Frustrating spins 1 and 7/2 on a ring of 5 with second-neighbour bonds

Sites 1, 2, 5 have spin s = 7/2; sites 3, 4 have spin s = 1. H = Σ J Sᵢ·Sⱼ over 10 bonds:
J = 2 on 1–3, 1–4
J = 1 on 2–3, 2–4, 3–5, 4–5
J = x on 1–2, 1–5, 2–5, 3–4
As x rises from 0, bound the first point x* at which the ground state's total spin changes.

Bounds are rounded outwards (lower ones down, upper ones up), and the intercepts and slopes of the states' lines are rounded up. Percentages come from the printed bounds.

Write H = A + xB. For x ≤ 0, Lieb–Mattis applies to the sublattices {1,2,5} and {3,4}, of spins 3×7/2 = 21/2 and 2×1 = 2, so S = 17/2. Let E be the lowest energy with S = 17/2, and F that of the other 12 sectors. Certified diagonalization (<0.1 s) gives, at x = 0:
S | multiplets | energy ≥ | slope ⟨B⟩ ≤
9/2 | 60 | −23.347 | 1.566
11/2 | 54 | −25.221 | 9.049
13/2 | 45 | −27.118 | 17.539
15/2 | 36 | −29.032 | 27.035
17/2 | 27 | −30.959 | 37.533
19/2 | 18 | −18.491 | 37.382
21/2 | 10 | −4.548 | 37.340
23/2 | 4 | 10.928 | 37.450
The 5 sectors left out have energy ≥ −21.505.

Split B into solvable pieces, with S(…) summing spins:
  0.5 S(1,2,5)² ≥ 0.5×(1/2)×(3/2) = 0.375
  S₃·S₄ ≥ −1×(1 + 1) = −2
Subtract the squares' s(s+1) terms, 1.5×15.75 = 23.625. So B ≥ 0.375 − 2 − 23.625 = −25.25. By Weyl, F ≥ −29.032 − 25.25x while E's state at x = 0 gives E ≤ −30.958 + 37.533x, so x* ≥ 1.926/62.783 ≥ 0.0306.

E and F are concave, so they lie above their chords and below their states' lines ⟨A⟩ + x⟨B⟩. The spin holds while one of E's lines is under F's chords, and has changed once one of F's lines is under E's chords. A coarse scan first finds the spin changed at x = 0.5, so start there.
x = 0.5: E ≥ −12.26 with line −30.847 + 37.178x, and F ≥ −25.376 (S = 3/2) with line −17.999 − 14.749x.
  −30.958 + 37.533x minus F's chord is −1.926 at 0 and 13.1845 at 0.5, so x* ≥ 0.5×1.926/15.1105 ≥ 0.063.
  S = 15/2's line from x = 0, −29.031 + 27.035x, minus E's chord is 1.928 at 0 and −3.2535 at 0.5, so x* ≤ 0.5×1.928/5.1815 ≤ 0.19.
x = 0.1: E ≥ −27.207 with line −30.956 + 37.496x, and F ≥ −26.33 (S = 15/2) with line −29.029 + 26.998x.
  [0, 0.1] is safe: at worst, at 0.1, −27.206 < −26.330.
  −30.956 + 37.496x minus F's chord is −0.8764 at 0.1 and 13.168 at 0.5, so x* ≥ 0.1 + 0.4×0.8764/14.0444 ≥ 0.124.
  −29.029 + 26.998x minus E's chord is 0.8778 at 0.1 and −3.27 at 0.5, so x* ≤ 0.1 + 0.4×0.8778/4.1478 ≤ 0.185.
x = 0.2: E ≥ −23.46 with line −30.948 + 37.448x, and F ≥ −23.633 (S = 15/2) with line −29.022 + 26.952x.
  −30.948 + 37.448x minus F's chord is −0.8732 at 0.1 and 0.1746 at 0.2, so x* ≥ 0.1 + 0.1×0.8732/1.0478 ≥ 0.1833.
  −29.022 + 26.952x minus E's chord is 0.8802 at 0.1 and −0.1716 at 0.2, so x* ≤ 0.1 + 0.1×0.8802/1.0518 ≤ 0.1837.

So 0.1833 ≤ x* ≤ 0.1837. The width is 0.22% of the lower end, and Weyl's bound reached 17% of that end. To first order in x, S = 15/2 would cross at (−29.032 + 30.959)/(37.533 − 27.035) ≈ 0.184. Classical spins start to cant near 0.190. Further diagonalization finds a ground state with S = 15/2 at x = 0.185; S = 3/2 at x = 0.5; S = 1/2 at x = 1, 1.5, 2, 3, 5 and 10.